Energy bounds for the spin-1 XXZ chain with random bonds

An infinite chain has spins Sₙ of length 1 (ħ = 1). A bond of type A adds SˣₙSˣₙ₊₁ + SʸₙSʸₙ₊₁ + 2 SᶻₙSᶻₙ₊₁ to H, and one of type B adds 0.5 (SˣₙSˣₙ₊₁ + SʸₙSʸₙ₊₁) + SᶻₙSᶻₙ₊₁. Each bond is independently A with probability 1/4. Bound the ground-state energy per site, e.

Bounds are rounded outwards (lower ones down, upper ones up). Gaps and percentages come from the printed numbers.

Share each term equally among the windows of three spins that hold it. H is the sum of the windows' operators, so e is at least the mean of their lowest levels.

bonds | frequency | operator | lowest level
AA | 1/16 | 0.5 (Sˣ₁Sˣ₂ + Sʸ₁Sʸ₂) + Sᶻ₁Sᶻ₂ + 0.5 (Sˣ₂Sˣ₃ + Sʸ₂Sʸ₃) + Sᶻ₂Sᶻ₃ | −2.25941
AB | 3/16 | 0.5 (Sˣ₁Sˣ₂ + Sʸ₁Sʸ₂) + Sᶻ₁Sᶻ₂ + 0.25 (Sˣ₂Sˣ₃ + Sʸ₂Sʸ₃) + 0.5 Sᶻ₂Sᶻ₃ | −(3 + √15)/4 ≈ −1.71825
BA | 3/16 | 0.25 (Sˣ₁Sˣ₂ + Sʸ₁Sʸ₂) + 0.5 Sᶻ₁Sᶻ₂ + 0.5 (Sˣ₂Sˣ₃ + Sʸ₂Sʸ₃) + Sᶻ₂Sᶻ₃ | −(3 + √15)/4 ≈ −1.71825
BB | 9/16 | 0.25 (Sˣ₁Sˣ₂ + Sʸ₁Sʸ₂) + 0.5 Sᶻ₁Sᶻ₂ + 0.25 (Sˣ₂Sˣ₃ + Sʸ₂Sʸ₃) + 0.5 Sᶻ₂Sᶻ₃ | −1.12970

So e ≥ −1.4211.

From above, cut the chain into blocks in symmetrized ground states, so that cut bonds average to zero. For example, open blocks have ground energies −2.732 for A, −1.366 for B, −6.762 for AAA, −5.587 for AAB, −5.883 for ABA, −4.613 for ABB, −4.449 for BAB and −3.381 for BBB. Cuts chosen from left to right, each after seeing the bonds of the longest allowed block and the next bond, give e ≤ −0.897 for blocks of up to 2 spins, −1.113 for 4, −1.196 for 6 and −1.239 for 8.

In the optimized lower bounds below, each window may pass to the next any operator on their common spins, which can beat the shares printed above. A gap is the distance to −1.239, as a fraction of |e| ≈ 1.239.

spins | words | equal shares | gap | optimized | gap | time
3 | 4 | −1.4211 | 15% | −1.400 | 13% | 0.3 s
4 | 8 | −1.419 | 15% | −1.389 | 12% | 2 s

Hence −1.389 ≤ e ≤ −1.239. The lower bound comes from the optimized windows of four spins in this table, by a separate certificate that is not printed. As an uncertified estimate, a matrix-product state on a typical sample of 1500 bonds has −1.367 per site, which suggests that roughly 85% of this gap is the upper bound's.